Density-matrix conditions for a seven-site cluster with 12 bonds in the Hubbard model

The seven sites have one orbital each, and the 12 bonds are 1–2–3–4–5–6, 1–3, 1–4, 1–6, 2–6, 3–5, 4–6 and 5–7. The Hamiltonian is H = −t Σ hᵢⱼ + U Σ nᵢ↑nᵢ↓, where hᵢⱼ = Σσ (c†ᵢσ cⱼσ + h.c.) hops along a bond. Here t = 1 and U = 3, so energies are in units of t.

We bound E₀, the lowest energy of this finite lattice model with five electrons and any spin, by minimizing ⟨H⟩ under conditions that every two-electron density matrix obeys. The dual solutions are verified in interval arithmetic.

Bounds are rounded outwards (lower ones down, upper ones up). Gaps, gains and their percentages come from the printed numbers.

The one-electron levels are −3.748, −1.046, 0 (twice), 0.777, 1.703 and 2.314, so five free electrons leave an open shell, with one in the two orbitals at 0. The best determinant found gives E₀ ≤ −7.323 and a Lanczos vector of spin 1/2 over 735 determinants gives E₀ ≤ −7.779, a correlation energy of 0.456.

Averaged over spin rotations and the symmetry (3↔6), the one- and two-electron density matrices have 437 distinct entries, which fix ⟨H⟩ and are tied by ⟨Σnᵢ⟩ = 5 and ⟨c†c(Σnᵢ − 5)⟩ = 0. Condition D asks for ⟨A†A⟩ ≥ 0 for every combination A of products cc, which gives blocks of 28 singlet and 21 triplet pairs. Alone, it lets all 10 electron pairs take the ground state of two electrons with the one-body terms divided by 4. That energy is at least −1.6573 for a singlet and −1.1985 for a triplet, so E₀ ≥ 10×(−1.6573) = −16.5730. This puts 4.68 electrons in one orbital.

Q does the same for c†c†, and G for c†c less a constant, with 49 charge and 49 spin operators. T1 and T2 ask for ⟨A†A + AA†⟩ ≥ 0 with A made of ccc or of c†cc, in which three-electron terms cancel; T2 has 343 spin-½ and 147 spin-3/2 operators. Symmetry splits the blocks further.

conditions | largest block | seconds | E₀ ≥ | gap/correlation energy
DQ | 22 | 0.1 | −8.516 | 162%
DG | 37 | 0.2 | −7.977 | 43%
DQG | 37 | 0.2 | −7.957 | 39%
DQG + T1 | 76 | 0.6 | −7.896 | 26%
DQG + T2 terms within a bond | 54 | 0.3 | −7.957 | 39%
DQG + T2 terms on any two sites | 99 | 0.4 | −7.941 | 36%
DQG + T1 + T2 | 234 | 6.0 | −7.823 | 9.6%
DQG at Sᶻ = ½, without the spin average | 73 | 1.9 | −7.864 | 19%

The optima found violate the missing conditions by these lowest eigenvalues, for A with a unit vector of coefficients over distinct products of spin orbitals.

optimum | Q (singlet, triplet) | G (charge, spin) | T1 (spin ½, 3/2) | T2 (spin ½, 3/2)
D | −1.4, −1.4 | −0.60, −7.0 | −1.4, −1.4 | −7.0, −7.0
DQ | imposed | −0.098, −0.18 | −0.072, −0.045 | −0.20, −0.20
DG | −0.029, ≥ 0 | imposed | −0.035, −0.010 | −0.045, −0.016
DQG | imposed | imposed | −0.015, −0.0090 | −0.025, −0.015
DQG + T1 | imposed | imposed | imposed | −0.012, −0.013

A most violated T2 operator at the DQG optimum has 2%, 64% and 34% of its weight on one, two and three sites. Of the 0.134 that T1 and T2 gain together, T1 alone brings 46% and T2 within bonds 0%. Taking one block out of DQG lowers its unrounded bound by 0.402 for D's singlets, 0.236 for G's spin block, 0.043 for G's charge block, 0.020 for Q's singlets and 0.013 for D's triplets, and by under 0.001 for Q's triplets. Some of the uncertified optimal moments compare with the symmetry-averaged trial state's as follows.

moment | DQ | DQG | all five | trial state
⟨n₁⟩ | 0.660 | 0.635 | 0.627 | 0.619
⟨n₂⟩ | 0.703 | 0.703 | 0.672 | 0.651
⟨n₃⟩ | 0.742 | 0.755 | 0.797 | 0.834
⟨n₄⟩ | 0.593 | 0.577 | 0.544 | 0.516
⟨n₅⟩ | 0.823 | 0.813 | 0.810 | 0.808
⟨n₁↑n₁↓⟩ | 0.019 | 0.045 | 0.053 | 0.056
⟨n₂↑n₂↓⟩ | 0.019 | 0.042 | 0.045 | 0.047
⟨n₃↑n₃↓⟩ | 0.015 | 0.043 | 0.060 | 0.070
⟨n₄↑n₄↓⟩ | 0.009 | 0.029 | 0.037 | 0.039
⟨n₅↑n₅↓⟩ | 0.056 | 0.092 | 0.100 | 0.104
⟨h₁₂⟩ | 1.142 | 1.104 | 1.123 | 1.140
⟨h₁₃⟩ | 0.742 | 0.745 | 0.743 | 0.747
⟨h₁₄⟩ | 0.513 | 0.561 | 0.576 | 0.581
⟨h₂₃⟩ | 0.603 | 0.601 | 0.600 | 0.599
⟨h₃₄⟩ | 0.701 | 0.704 | 0.705 | 0.708
⟨S₁·S₂⟩ | −0.316 | −0.185 | −0.180 | −0.177
⟨S₁·S₃⟩ | −0.144 | −0.093 | −0.086 | −0.084
⟨S₁·S₄⟩ | −0.054 | −0.046 | −0.037 | −0.034
⟨S₂·S₃⟩ | −0.076 | −0.072 | −0.059 | −0.051
natural occupation 2 | 1.910 | 1.822 | 1.820 | 1.839
natural occupation 3 | 0.756 | 0.800 | 0.905 | 1.000
natural occupation 4 | 0.193 | 0.270 | 0.189 | 0.124

As U varies, the first three rungs give these lower bounds.

U | best determinant | trial spin | E₀ ≤ | DQ | DG | DQG | last gap/correlation energy
−4 | −13.816 | 1/2 | −14.504 | −41.872 | −15.597 | −15.563 | 154%
1 | −8.777 | 1/2 | −8.847 | −9.015 | −8.877 | −8.872 | 36%
2 | −7.992 | 1/2 | −8.253 | −8.707 | −8.355 | −8.343 | 34%
4 | −6.791 | 1/2 | −7.398 | −8.387 | −7.702 | −7.673 | 45%
8 | −5.376 | 1/2 | −6.451 | −8.128 | −7.118 | −7.067 | 57%
16 | −4.260 | 1/2 | −5.676 | −7.956 | −6.729 | −6.660 | 69%